⁶⁴Ni in the p3/2–f5/2–p1/2–g9/2 shell model with a surface delta force, spin 2

⁶⁴Ni is modelled as eight neutrons outside an inert ⁵⁶Ni core, in the finite basis of the orbits 1p3/2, 0f5/2, 1p1/2 and 0g9/2 at ε = 0, 0.8, 1.1 and 3.5 MeV. They interact only through the surface delta force −4πA δ(Ω₁₂), with all radial integrals set to 1 and A = 0.25 MeV. Bound E, the lowest of the 1,921 levels with spin I = 2 and either parity.

Bounds are rounded outwards (lower ones down, upper ones up). Gaps come from the printed numbers.

Some diagonal elements of the interaction V, in MeV:
p3/2–p3/2, J = 0, 2: −0.50, −0.10
p3/2–f5/2, J = 1…4: 0, −0.09, 0, −0.29
p3/2–p1/2, J = 1, 2: 0, −0.20
f5/2–f5/2, J = 0, 2, 4: −0.75, −0.17, −0.07
f5/2–p1/2, J = 2, 3: −0.30, 0
p1/2–p1/2, J = 0: −0.25
Between J = 0 pairs in p3/2, f5/2, p1/2, g9/2, V ≈ [−0.50, −0.61, −0.35, −0.79; −0.61, −0.75, −0.43, −0.97; −0.35, −0.43, −0.25, −0.56; −0.79, −0.97, −0.56, −1.25].

Average over all determinants of (p3/2)⁴ (f5/2)⁴. Pair counts times means of the unrounded V are 6·(−0.167) for p3/2–p3/2, 16·(−0.125) for p3/2–f5/2 and 6·(−0.150) for f5/2–f5/2. With Σε = 3.2, this centroid, taken without regard to spin, is −0.70.

H is the sum over 28 pairs of V + (ε₁ + ε₂)/7, whose lowest eigenvalues are at least −2.269 (J = 0⁺), −0.845 (J = 2⁺), −0.275 (J = 4⁺) and −0.030 (J = 3⁻). So E ≥ 28·(−2.269) ≥ −63.54. By Yang's bound one pair state holds at most 8·16/(2·22) = 32/11 pairs, so filling the multiplets gives E ≥ (32/11)·(−2.269) + (160/11)·(−0.845) + (116/11)·(−0.275) ≥ −21.80.

Minimizing ⟨H⟩ over two-body density matrices that obey necessary conditions gives a lower bound. Coupled to good angular momentum, the matrix has 65 entries, with ⟨I²⟩ = 6 (which fixes the spin only on average). D, Q and G require ⟨O†O⟩ ≥ 0 for O = aa, a†a† and a†a, and T1 and T2 require ⟨O†O + OO†⟩ ≥ 0 for a†a†a† and a†a†a, in blocks labelled by the rank and parity of O. Where a row's optimum clearly violates a block not yet imposed, one is named.
conditions | blocks, largest size | E ≥ | gap | violated eigenvalue | time
D | 13, 6 | −37.33 | 3389% | G(1⁺): −3.2 | 30 ms
DQ | 26, 6 | −37.30 | 3386% | G(1⁺): −3.0 | 50 ms
DG | 29, 9 | −2.80 | 100% | Q(0⁺): −0.13 | 0.1 s
DQG | 42, 9 | −2.77 | 97% | T2(1/2⁻): −0.047 | 0.1 s
+T1 | 63, 16 | −2.77 | 97% | T2(1/2⁻): −0.037 | 0.2 s
+T2 | 88, 50 | −2.58 | 79% | – | 1 s
From above, diagonalization in the better parity sector (11,411 states, 0.8 s) gives −1.75. So −2.58 ≤ E ≤ −1.75 MeV, with the lower bound from the +T2 row, whose own certificate isn't printed. Gaps to that upper bound are shares of 1.05 MeV, the trial state's gain below the centroid.

In the trial state, the DQG certificate's squares make up its gap of 1.02 MeV (G 92%, D 7%, Q 1%). Of its 16 G blocks, these matter most. Listed, from unrounded values, are the lowest eigenvalue at the DQ optimum, the MeV lost if the block is dropped, its squares' value in the trial state, and the main transitions in its leading square.
block | eigenvalue | loss | value | transitions
(1⁺) | −3.00 | 1.8 | 0.18 | 72% g9/2→g9/2, 9% f5/2→p3/2, 8% f5/2→f5/2
(3⁺) | −3.00 | 0.70 | 0.29 | 93% g9/2→g9/2
(3⁻) | −1.07 | 0.11 | 0.05 | 68% g9/2→p3/2, 28% g9/2→f5/2
(2⁻) | −1.56 | 0.083 | 0.04 | 96% g9/2→f5/2, 4% f5/2→g9/2
(2⁺) | −3.00 | 0.036 | 0.26 | 40% p1/2→p3/2, 22% f5/2→p3/2, 17% p1/2→f5/2
(4⁻) | −0.98 | 0.032 | 0.06 | 38% g9/2→p3/2, 29% g9/2→p1/2, 27% g9/2→f5/2
(5⁻) | −0.98 | 0.023 | 0.04 | 45% g9/2→f5/2, 36% g9/2→p1/2, 13% g9/2→p3/2

The orbits' occupations (uncertified), and the number of pairs in the fullest J = 0 state:
optimum | p3/2 | f5/2 | p1/2 | g9/2 | pairs
DQ | 2.00 | 2.98 | 1.00 | 2.02 | 18.86
DQG | 3.53 | 3.45 | 0.68 | 0.34 | 1.83
+T1 | 3.52 | 3.46 | 0.68 | 0.34 | 1.85
+T2 | 3.51 | 3.43 | 0.71 | 0.35 | 1.85
diagonalization | 3.60 | 3.41 | 0.84 | 0.16 | 1.05

With ⟨H⟩ ≤ −1.75 added, the last rung proves that the lowest state has, on average, 2.19 to 4.00 nucleons in p3/2, 1.95 to 4.88 in f5/2, 0.00 to 1.94 in p1/2 and 0.00 to 1.18 in g9/2.